Anticommuting sets for an Ising model with Dzyaloshinskii–Moriya terms on an infinite chain of period three

Each site has a spin ½ with Pauli matrices X, Y, Z, and a string is a product of these. H is the sum of h over all shifts of the site numbers by multiples of 3. Enclose the ground-state energy per cell, e₀, for
  (a) h = 2Z₁Z₂ + 2Z₂Z₃ + 2Z₃Z₄ + X₁Z₂ − Z₁X₂ + X₂Z₃ − Z₂X₃ + X₃Z₄ − Z₃X₄
  (b) h = Z₁Z₂ + 4Z₂Z₃ + Z₃Z₄ + X₁Z₂ − Z₁X₂ + X₂Z₃ − Z₂X₃ + X₃Z₄ − Z₃X₄
  (c) h = 3Z₁Z₂ + 2Z₂Z₃ + 2Z₃Z₄ + X₁Z₂ − Z₁X₂ + X₂Z₃ − Z₂X₃ + X₃Z₄ − Z₃X₄

Bounds are rounded outwards (lower ones down, upper ones up). Percentages come from the rounded numbers as printed.

(a) Giving each term its own lowest eigenvalue, e₀ ≥ −12. After averaging the state over shifts, a string and its shifts have the same mean. These terms anticommute:
  Z₁Z₂ with X₁Z₂, Z₁X₂, X₂Z₃
  Z₂Z₃ with Z₁X₂, X₂Z₃, Z₂X₃, X₃Z₄
  Z₃Z₄ with Z₂X₃, X₃Z₄, Z₃X₄, X₄Z₅
  X₁Z₂ with X₂Z₃
  Z₁X₂ with Z₂X₃
  X₂Z₃ with X₃Z₄
  Z₂X₃ with Z₃X₄
  X₃Z₄ with X₄Z₅
  Z₃X₄ with Z₄Z₅, Z₄X₅
A sum Σ aP of mutually anticommuting strings squares to Σ a², so it is at least −√(Σ a²). Splitting the terms into such groups,
  X₁Z₂ + 2Z₁Z₂ ≥ −√(1 + 4) = −√5
  −Z₂X₃ − Z₃X₄ + 2Z₃Z₄ ≥ −√(1 + 1 + 4) = −√6
  X₂Z₃ + 2Z₂Z₃ + X₃Z₄ ≥ −√(1 + 4 + 1) = −√6
  −Z₁X₂ ≥ −1
and e₀ ≥ −1 − √5 − 2√6 ≥ −8.1351.

Putting a = ⟨P⟩ gives Σ⟨P⟩² ≤ 1 on any such set. These inequalities can be added with weights, even where the sets overlap. The weighted sets
  1 × {Z₁Z₂, X₁Z₂, X₂Z₃}
  1 × {Z₂Z₃, Z₁X₂, Z₂X₃}
  1 × {Z₂Z₃, X₂Z₃, X₃Z₄}
  1 × {Z₃Z₄, Z₂X₃, Z₃X₄}
  1 × {Z₃Z₄, X₃Z₄, X₄Z₅}
  1 × {Z₃X₄, Z₄Z₅, Z₄X₅}
add up to 2⟨Z₁Z₂⟩² + 2⟨Z₂Z₃⟩² + 2⟨Z₃Z₄⟩² + 2⟨X₁Z₂⟩² + 2⟨Z₁X₂⟩² + 2⟨X₂Z₃⟩² + 2⟨Z₂X₃⟩² + 2⟨X₃Z₄⟩² + 2⟨Z₃X₄⟩² ≤ 6. By Cauchy–Schwarz, with each squared coupling divided by its coefficient in that sum,
  ⟨h⟩² ≤ 6·(4/2 + 4/2 + 4/2 + 1/2 + 1/2 + 1/2 + 1/2 + 1/2 + 1/2) = 54,
so e₀ ≥ −3√6 ≥ −7.3485.

For an upper bound, take the uniform mixture with Z₁Z₂ = Z₂Z₃ = Z₃Z₄ = −1, repeated every three sites. Only products of the fixed strings have nonzero means, so ⟨X₁Z₂⟩ = ⟨Z₁X₂⟩ = ⟨X₂Z₃⟩ = ⟨Z₂X₃⟩ = ⟨X₃Z₄⟩ = ⟨Z₃X₄⟩ = 0. This gives ⟨h⟩ = 2·(−1) + 2·(−1) + 2·(−1) = −6.

Hence −7.3485 ≤ e₀ ≤ −6, a gap of 22% of the trial energy's depth below the spectrum's mean (at 0). A ring of 12 sites gives −6.000 (uncertified).

(b) Term by term, e₀ ≥ −12. Grouping the terms,
  X₁Z₂ + Z₁Z₂ ≥ −√(1 + 1) = −√2
  −Z₂X₃ − Z₃X₄ + Z₃Z₄ ≥ −√(1 + 1 + 1) = −√3
  X₂Z₃ + 4Z₂Z₃ + X₃Z₄ ≥ −√(1 + 16 + 1) = −3√2
  −Z₁X₂ ≥ −1
and e₀ ≥ −1 − 4√2 − √3 ≥ −8.3890.

The weighted sets
  1 × {Z₁Z₂, X₁Z₂, X₂Z₃}
  3 × {Z₂Z₃, Z₁X₂, Z₂X₃}
  3 × {Z₂Z₃, X₂Z₃, X₃Z₄}
  1 × {Z₃Z₄, Z₂X₃, Z₃X₄}
  1 × {Z₃Z₄, X₃Z₄, X₄Z₅}
  1 × {Z₃X₄, Z₄Z₅, Z₄X₅}
add up to 2⟨Z₁Z₂⟩² + 6⟨Z₂Z₃⟩² + 2⟨Z₃Z₄⟩² + 2⟨X₁Z₂⟩² + 4⟨Z₁X₂⟩² + 4⟨X₂Z₃⟩² + 4⟨Z₂X₃⟩² + 4⟨X₃Z₄⟩² + 2⟨Z₃X₄⟩² ≤ 10. By Cauchy–Schwarz,
  ⟨h⟩² ≤ 10·(1/2 + 16/6 + 1/2 + 1/2 + 1/4 + 1/4 + 1/4 + 1/4 + 1/2) = 170/3,
so e₀ ≥ −7.5278.

For an upper bound, take the state (unnormalized, with Z = 1 on ↑), repeated every three sites:
  |↑↑↑⟩ + 7|↑↑↓⟩ − |↑↓↑⟩ + 2|↑↓↓⟩ − |↓↑↑⟩ − 7|↓↑↓⟩ on sites 1, 2 and 3, with ⟨X₁⟩ = ⟨X₁Z₂⟩ = −20/21, ⟨Z₁⟩ = 1/21, ⟨X₃⟩ = 8/35, ⟨Z₃⟩ = −33/35, ⟨Z₁X₂⟩ = 26/105, ⟨Z₁Z₂⟩ = −1/21, ⟨X₂Z₃⟩ = −2/7, ⟨Z₂X₃⟩ = 32/105, ⟨Z₂Z₃⟩ = −31/35
A term's mean is the product of its parts' means in the blocks. This gives ⟨h⟩ = −1/21 + 4·(−31/35) + (−33/35)·(1/21) − 20/21 − 26/105 − 2/7 − 32/105 + (8/35)·(1/21) − (−33/35)·(−20/21) = −928/147 ≤ −6.3129.

Hence −7.5278 ≤ e₀ ≤ −6.3129, a gap of 19% of the trial energy's depth below the spectrum's mean (at 0). A ring of 12 sites gives −6.489.

(c) Term by term, e₀ ≥ −13. Grouping the terms,
  X₁Z₂ + 3Z₁Z₂ + X₂Z₃ ≥ −√(1 + 9 + 1) = −√11
  −Z₂X₃ − Z₃X₄ + 2Z₃Z₄ ≥ −√(1 + 1 + 4) = −√6
  2Z₂Z₃ + X₃Z₄ ≥ −√(4 + 1) = −√5
  −Z₁X₂ ≥ −1
and e₀ ≥ −1 − √5 − √6 − √11 ≥ −9.0022.

The weighted sets
  3 × {Z₁Z₂, X₁Z₂, X₂Z₃}
  2 × {Z₂Z₃, Z₁X₂, Z₂X₃}
  2 × {Z₂Z₃, X₂Z₃, X₃Z₄}
  2 × {Z₃Z₄, Z₂X₃, Z₃X₄}
  2 × {Z₃Z₄, X₃Z₄, X₄Z₅}
  3 × {Z₃X₄, Z₄Z₅, Z₄X₅}
add up to 6⟨Z₁Z₂⟩² + 4⟨Z₂Z₃⟩² + 4⟨Z₃Z₄⟩² + 5⟨X₁Z₂⟩² + 5⟨Z₁X₂⟩² + 5⟨X₂Z₃⟩² + 4⟨Z₂X₃⟩² + 4⟨X₃Z₄⟩² + 5⟨Z₃X₄⟩² ≤ 14. By Cauchy–Schwarz,
  ⟨h⟩² ≤ 14·(9/6 + 4/4 + 4/4 + 1/5 + 1/5 + 1/5 + 1/4 + 1/4 + 1/5) = 336/5,
so e₀ ≥ −8.1976.

For an upper bound, take the uniform mixture with Z₁Z₂ = Z₂Z₃ = Z₃Z₄ = −1, repeated every three sites. Then ⟨X₁Z₂⟩ = ⟨Z₁X₂⟩ = ⟨X₂Z₃⟩ = ⟨Z₂X₃⟩ = ⟨X₃Z₄⟩ = ⟨Z₃X₄⟩ = 0. This gives ⟨h⟩ = 3·(−1) + 2·(−1) + 2·(−1) = −7.

Hence −8.1976 ≤ e₀ ≤ −7, a gap of 17% of the trial energy's depth below the spectrum's mean (at 0). A ring of 12 sites gives −7.000.